A lower bound on the ²P° energy of Ba⁴⁷⁺, starting from three moments of the distance between electrons

In Ba⁴⁷⁺, N = 9 electrons move around a fixed nucleus of charge Z = 56. In atomic units their nonrelativistic Hamiltonian is H = Σ h_i + Σ 1/r_ij, with h = −½∇² − Z/r and the second sum over the 36 pairs. We bound E, the lowest energy with total spin S = 1/2, orbital angular momentum L = 1 and odd parity, in the continuum and not just in a basis set. H conserves those and the z components of S and L, so we fix them all. States and levels of H always mean those of this sector. Working is shown rounded, but the final bounds have been verified in interval arithmetic from the exact integrals. Bounds on E are rounded outwards, and the windows between them come from the printed numbers. Some other working uses unrounded values, so its last digits may not match, and a number printed as zero may only be small.

Shells and pairs
The levels of h are −Z²/2n², which is −1568 for the K shell (1s) and −392 for the L shell (2s and 2p). Call everything orthogonal to them external, or X. There h ≥ −Z²/18 = −174.2. The lowest occupation of the shells is K²L⁷, with a one-electron energy of −(15/8)Z² = −5880. Its only ²P° term comes from the configuration 1s² 2s² 2p⁵.

The mean of any function of r₁₂ in a pair state is a combination of the direct and exchange radial integrals F^k and G^k of its k-th Legendre component. For Z = 1 these are:
integral | r₁₂ | 1/r₁₂ | 1/r₁₂²
F⁰(1s,1s) | 35/16 | 5/8 | 2/3
F⁰(1s,2s) | 1007/162 | 17/81 | 0.09007
G⁰(1s,2s) | −896/19683 | 16/729 | 512/10935
F⁰(1s,2p) | 2549/486 | 59/243 | 0.08833
G¹(1s,2p) | −896/2187 | 112/2187 | 256/3645
F⁰(2s,2s) | 2167/256 | 77/512 | 4/105
F⁰(2s,2p) | 2001/256 | 83/512 | 17/420
G¹(2s,2p) | −837/256 | 45/512 | 3/56
F⁰(2p,2p) | 1815/256 | 93/512 | 11/210
F²(2p,2p) | −165/256 | 45/512 | 2/21

They scale as 1/Z, Z and Z². Here are the pair states at Z = 56, with the mean number of pairs that the ²P° term has in each.
pair | number | integrals | ⟨r₁₂⟩ | ⟨1/r₁₂⟩ | ⟨1/r₁₂²⟩
1s² ¹S | 1 | F⁰ | 0.03906 | 35.00 | 2091
1s2s ¹S | 1 | F⁰ + G⁰ | 0.1102 | 12.98 | 429.3
1s2s ³S | 3 | F⁰ − G⁰ | 0.1118 | 10.52 | 135.6
1s2p ¹P° | 5/2 | F⁰ + (1/3)G¹ | 0.09122 | 14.55 | 350.4
1s2p ³P° | 15/2 | F⁰ − (1/3)G¹ | 0.09610 | 12.64 | 203.6
2s² ¹S | 1 | F⁰ | 0.1512 | 8.422 | 119.5
2s2p ¹P° | 5/2 | F⁰ + (1/3)G¹ | 0.1201 | 10.72 | 182.9
2s2p ³P° | 15/2 | F⁰ − (1/3)G¹ | 0.1590 | 7.438 | 70.93
2p² ¹S | 2/3 | F⁰ + (2/5)F² | 0.1220 | 12.14 | 283.7
2p² ³P | 6 | F⁰ − (1/5)F² | 0.1289 | 9.188 | 104.5
2p² ¹D | 10/3 | F⁰ + (1/25)F² | 0.1261 | 10.37 | 176.2
The pairs 2s² ¹S and 2p² ¹S have the same symmetry. The element between them, −G¹(2s,2p)/√3, is 0.03371 for r₁₂ and −2.842 for 1/r₁₂.

The upper bound
Summed over the pairs, the repulsion is 35.00 + 12.98 + 3·10.52 + (5/2)·14.55 + (15/2)·12.64 + 8.422 + (5/2)·10.72 + (15/2)·7.438 + (2/3)·12.14 + 6·9.188 + (10/3)·10.37 = 399.5, so the hydrogenic state has the energy −5480.5. With Z − q in place of Z in its orbitals, it has −(15/8)(Z² − q²) + 7.134(Z − q). That is least at q = 1.90, and gives E ≤ −5487.2. Hydrogenic orbitals with the separate charges 55.6 for 1s, 53.9 for 2s and 52.4 for 2p, made orthogonal in order of n, give E ≤ −5490.8.

A first lower bound
Bazley's inequality says that 1/r₁₂ ≥ Π(Π r₁₂ Π)⁻¹Π for any projector Π on pair states. For each pair we may choose Π according to where the other electrons are, since that commutes with everything that acts on the pair. Take Π to project on the KK, KL or LL pair states, whichever makes the number of K electrons 2. The resulting Hamiltonian conserves the occupation of the shells. With two K electrons, each pair within the K and L shells keeps a repulsion of 1/⟨r₁₂⟩. The exception is 2s² ¹S with 2p² ¹S, whose 2 × 2 matrix has to be inverted. That gives them 7.050 and 8.735, with −1.948 between them. All other pairs keep nothing.

In K²L⁷ the repulsion kept is 25.60 + 9.075 + 3·8.943 + (5/2)·10.96 + (15/2)·10.41 + 7.050 + (5/2)·8.325 + (15/2)·6.288 + (2/3)·8.735 + 6·7.758 + (10/3)·7.927 = 320.8, which gives an energy of −5559.2. In K²L⁶X, the K and L electrons must have spin 0 or 1. Of such terms, 1s² 2s² 2p⁴ ³P keeps the least repulsion, 25.60 + 9.075 + 3·8.943 + 2·10.96 + 6·10.41 + 7.050 + 2·8.325 + 6·6.288 + (1/3)·8.735 + 4·7.758 + (5/3)·7.927 = 254.4. In the same way, each other occupation that occurs in the sector has a floor under its energy.
occupation | one-electron energy ≥ | lowest term | repulsion kept | floor
K²L⁶X | −5662.2 | 1s² 2s² 2p⁴ ³P | 254.4 | −5407.8
K²L⁵X² | −5444.4 | 1s² 2s² 2p³ ⁴S° | 195.9 | −5248.6
KL⁷X | −4486.2 | – | 0 | −4486.2
KL⁶X² | −4268.4 | – | 0 | −4268.4
L⁸X | −3310.2 | – | 0 | −3310.2
L⁷X² | −3092.4 | – | 0 | −3092.4
Of the remaining occupations that symmetry doesn't rule out, K²L⁴X³ has the lowest floor, −5081.1.
Every floor is higher, so E ≥ −5559.3.

Spending the spare energy
The other occupations have energy to spare, and we can trade it for more repulsion in the lowest one. Write V = 1/r₁₂, W = Π(Π r₁₂ Π)⁻¹Π and Q = 1 − Π. Bazley's inequality loses Δ = ΠVΠ − W. For any operator Y, expanding (1 − r₁₂Y)†V(1 − r₁₂Y) ≥ 0 gives V ≥ Y + Y† − Y†r₁₂Y. With Y = (1 − τ)W + τVΠ, that is V ≥ ΠVΠ − (1 − τ)²Δ + τ(QVΠ + ΠVQ). The last term takes the pair out of Π, and we remove it by completing a square with any κ > 0:
V ≥ ΠVΠ − (1 − τ)²Δ − τ²σ²/κ − κQ, where σ² = ΠV²Π − (ΠVΠ)².
The best τ is Δκ/(Δκ + σ²), which recovers τΔ. In return, a pair that is outside Π now attracts with strength κ. We use this only where the other electrons' shells are those of K²L⁷ less a pair in Π, with its own κ and τ for KK, KL and LL pairs, and keep Bazley's inequality elsewhere.

For example, 1s2p ³P° has Δ = 12.64 − 1/0.09610 = 2.23 and σ² = 203.6 − 12.64² = 43.8. For small κ a class of pairs recovers about κΔ²/σ². Q can be divided as well. Let a pair with both electrons external pay κ′ in place of κ. If σ′² is the share of σ² that comes from such states, then σ²/κ becomes (σ² − σ′²)/κ + σ′²/κ′. Finding σ′² takes further exact integrals, beyond the three moments. Summed over the pairs:
pairs | Δ | σ² | σ′² | Δ²/σ²
KK | 9.40 | 866 | 601 | 0.10
KL | 34.4 | 1010 | 374 | 1.2
LL | 35.0 | 763 | 435 | 1.6

Each other occupation pays for every pair whose removal leaves the same shells as removing a pair from K²L⁷. Its spare energy, the height of its floor above −5559.2, has to cover both that payment and the gain in the bound.
occupation | spare energy | payment
K²L⁶X | 151.5 | 2κ_KL + 6κ_LL
K²L⁵X² | 310.7 | κ′_LL
KL⁷X | 1073 | κ_KK + 7κ_KL
KL⁶X² | 1291 | κ′_KL
L⁸X | 2249 | 8κ_KK
L⁷X² | 2467 | κ′_KK

The occupation with the least to spare for each payment is K²L⁶X. A unit of its spare energy buys at first 1.2/2 = 0.59 from KL pairs or 1.6/6 = 0.27 from LL pairs, if κ′ = κ. It pays nothing for KK pairs, so only the other occupations limit κ_KK. We optimize the prices in several forms, to two digits, and note which occupation has the least left over.
form | κ_KK | κ_KL | κ_LL | κ′_KK | κ′_KL | κ′_LL | least left over | gain
all equal | 15 | 15 | 15 | 15 | 15 | 15 | K²L⁶X | 27.2
only KK pairs | 280 | 0 | 0 | 280 | 0 | 0 | L⁸X | 7.1
only KK and KL pairs | 270 | 60 | 0 | 270 | 60 | 0 | K²L⁶X | 30.1
only KK and LL pairs | 270 | 0 | 21 | 270 | 0 | 21 | K²L⁶X | 24.2
κ′ = κ in each class | 270 | 31 | 8.9 | 270 | 31 | 8.9 | K²L⁶X | 34.8
all free | 270 | 26 | 9 | 2400 | 1200 | 260 | K²L⁶X | 45.0

The proof
KK pairs: σ²/κ is 265/270 + 601/2400 = 1.23, so take τ = 0.88 ≈ 9.40/(9.40 + 1.23). The loss is 0.12²·9.40 + 0.88²·1.23 = 1.09.
KL pairs: σ²/κ is 636/26 + 374/1200 = 24.8, so take τ = 0.58 ≈ 34.4/(34.4 + 24.8). The loss is 0.42²·34.4 + 0.58²·24.8 = 14.4.
LL pairs: σ²/κ is 328/9 + 435/260 = 38.1, so take τ = 0.48 ≈ 35.0/(35.0 + 38.1). The loss is 0.52²·35.0 + 0.48²·38.1 = 18.2.
So K²L⁷ keeps a repulsion of 399.5 − 33.7 = 365.8, for an energy of −5514.2. After paying, the lowest other floors are −5407.8 − 2·26 − 6·9 = −5513.8 for K²L⁶X, −5248.6 − 260 = −5508.6 for K²L⁵X² and −3092.4 − 2400 = −5492.4 for L⁷X².

Result
−5514.2 ≤ E ≤ −5490.8. The window of 23.4 is 5.9% of the hydrogenic state's repulsion, where Bazley's inequality alone left 68.5.